Band bottom of a hexagonal array of quantum dots with space group P6̄2m

A particle in the infinite continuum has H = −∇²/(4π²) + V. The cell is spanned by two unit vectors 120° apart and a perpendicular one of length 1. With centres in fractional coordinates, V = −1 in balls of radius 0.16 centred at (0, 1/2, 1/2), (1/2, 0, 1/2) and (1/2, 1/2, 1/2); V = −0.6 in balls of radius 0.12 centred at (0, 0.3, 0), (0.3, 0, 0) and (0.7, 0.7, 0); and V = 0 elsewhere. Bound its least energy E₀.

Bounds are rounded outwards (lower ones down, upper ones up), and each term in a sum's upper bound is rounded up. Percentage widths come from the printed numbers.

The balls fill f = 3×(4π/3)×0.16³/(√3/2) ≈ 0.059435 and 3×(4π/3)×0.12³/(√3/2) ≈ 0.025074 of the cell. So ⟨V⟩ ≈ −0.074479, its variance is σ² ≈ 0.06291, and −1 ≤ E₀ ≤ −0.0744. Wave vectors are listed in the reciprocal basis, so exp(2πi G·r) is periodic for integers G = (h, j, l), and |G|² = (4/3)[h² + hj + j² + 0.75l²]. The ground state is periodic, and every wave but the constant has kinetic energy t = |G|² ≥ 1. Temple's bound is ⟨V⟩ − σ²/(1 − 1 − ⟨V⟩) ≥ −0.920. Capping all those t at 1 lowers H to 1 + V minus the projector on the constant. So E is a lower bound if 1 + V − E is positive, with harmonic mean at least 1. At E = −0.2556 that mean is 1/(0.059435/0.2556 + 0.025074/0.6556 + 0.915491/1.2556) ≈ 1.00010.

The Fourier coefficients are V(G) = Σ V f F S, where F = 3(sin x − x cos x)/x³ at x = 2π|G| × radius, and S is the mean of exp(−2πi G·r) over the centres. Let w sum |V(G)|² over a set of equivalent G, so that by Parseval the w total σ². Off the constant, H ≥ t − 1, so by the Schur complement any E below 0 with Σ w/(t − 1 − E) ≤ ⟨V⟩ − E is a lower bound. Try E = −0.1181, with F and w calculated from unrounded values:

G | count | t | x | F | S | w | w/(t − 0.8819) ≤
(0, 0, 1) | 2 | 1 | 1.01, 0.75 | 0.903, 0.944 | −1, 1 | 0.00311 | 0.02634
(1, 0, 0) | 6 | 4/3 | 1.16, 0.87 | 0.872, 0.926 | −0.333, 0.127 | 0.0014402 | 0.00320
(1, 0, 1) | 12 | 7/3 | 1.54, 1.15 | 0.783, 0.873 | 0.333, 0.127 | 0.003546 | 0.00245
(1, 1, 0) | 6 | 4 | 2.01, 1.51 | 0.650, 0.790 | −0.333, −0.476 − 0.830i | 0.00264 | 0.00085
(0, 0, 2) | 2 | 4 | 2.01, 1.51 | 0.650, 0.790 | 1, 1 | 0.005104 | 0.00164
(1, 1, 1) | 12 | 5 | 2.25, 1.69 | 0.578, 0.743 | 0.333, −0.476 − 0.830i | 0.001484 | 0.00037
(2, 0, 0) | 6 | 16/3 | 2.32, 1.74 | 0.555, 0.728 | 1, −0.206 | 0.005666 | 0.00128
(1, 0, 2) | 12 | 16/3 | 2.32, 1.74 | 0.555, 0.728 | −0.333, 0.127 | 0.00111 | 0.00025

The remaining 0.0388, or 62% of σ², has t ≥ 19/3 and adds at most 0.00712. The total, 0.04350, is under ⟨V⟩ − E ≥ 0.04362, so E₀ ≥ −0.1181, which beats −0.2556.

Now keep all waves below t = Λ, and write [g] for a function's matrix in them. Schur's bound subtracts ([V²] − [V]²)/(Λ − 1 − E) from [V]. Capping the kinetic energy at Λ replaces [V] by [1/(Λ + V − E)]⁻¹ − Λ + E, since a positive g is at least [1/g]⁻¹. Either way, E is a lower bound if t plus that matrix has no eigenvalue below E.

waves | Λ | Ritz (upper) | Schur | capped | width/(⟨V⟩ − E₀) | time
1 | 1 | −0.07 | −0.30 | −0.26 | 1253% | 3 ms
21 | 4 | −0.080 | −0.103 | −0.101 | 139% | 4 ms
59 | 19/3 | −0.0850 | −0.0947 | −0.0939 | 59% | 9 ms
145 | 12 | −0.0890 | −0.0914 | −0.0912 | 15% | 51 ms
405 | 25 | −0.08947 | −0.09026 | −0.09025 | 5.1% | 0.7 s
1057 | 44 | −0.08964 | −0.08995 | −0.08995 | 2.0% | 12 s

So −0.08995 ≤ E₀ ≤ −0.08964. The table's percentages take ⟨V⟩ − E₀ as 0.015161. From 145 waves on, the width falls about as Λ^−1.5. The Ritz state has kinetic energy 0.018, and 9.4% and 2.4% of its weight in the two sets of balls, which fill 5.9% and 2.5%.

Second-order perturbation theory has Σw/t ≈ 0.00311 + 0.00108 + 0.00152 + 0.00066 + 0.00128 + 0.00030 + 0.00106 + 0.00021, plus at most 0.00613. Its energy, in [−0.0899, −0.0836], isn't placed on either side of E₀ by these bounds.

At other strengths:

V scaled by | ⟨V⟩ | capped, one wave | E₀ from 405 waves
−1 | 0.0745 | 0.0399 | [0.06365, 0.06412]
0.25 | −0.0186 | −0.0236 | [−0.01947, −0.01942]
1 | −0.0745 | −0.2556 | [−0.09025, −0.08947]
4 | −0.2979 | −3.0782 | [−0.801, −0.769]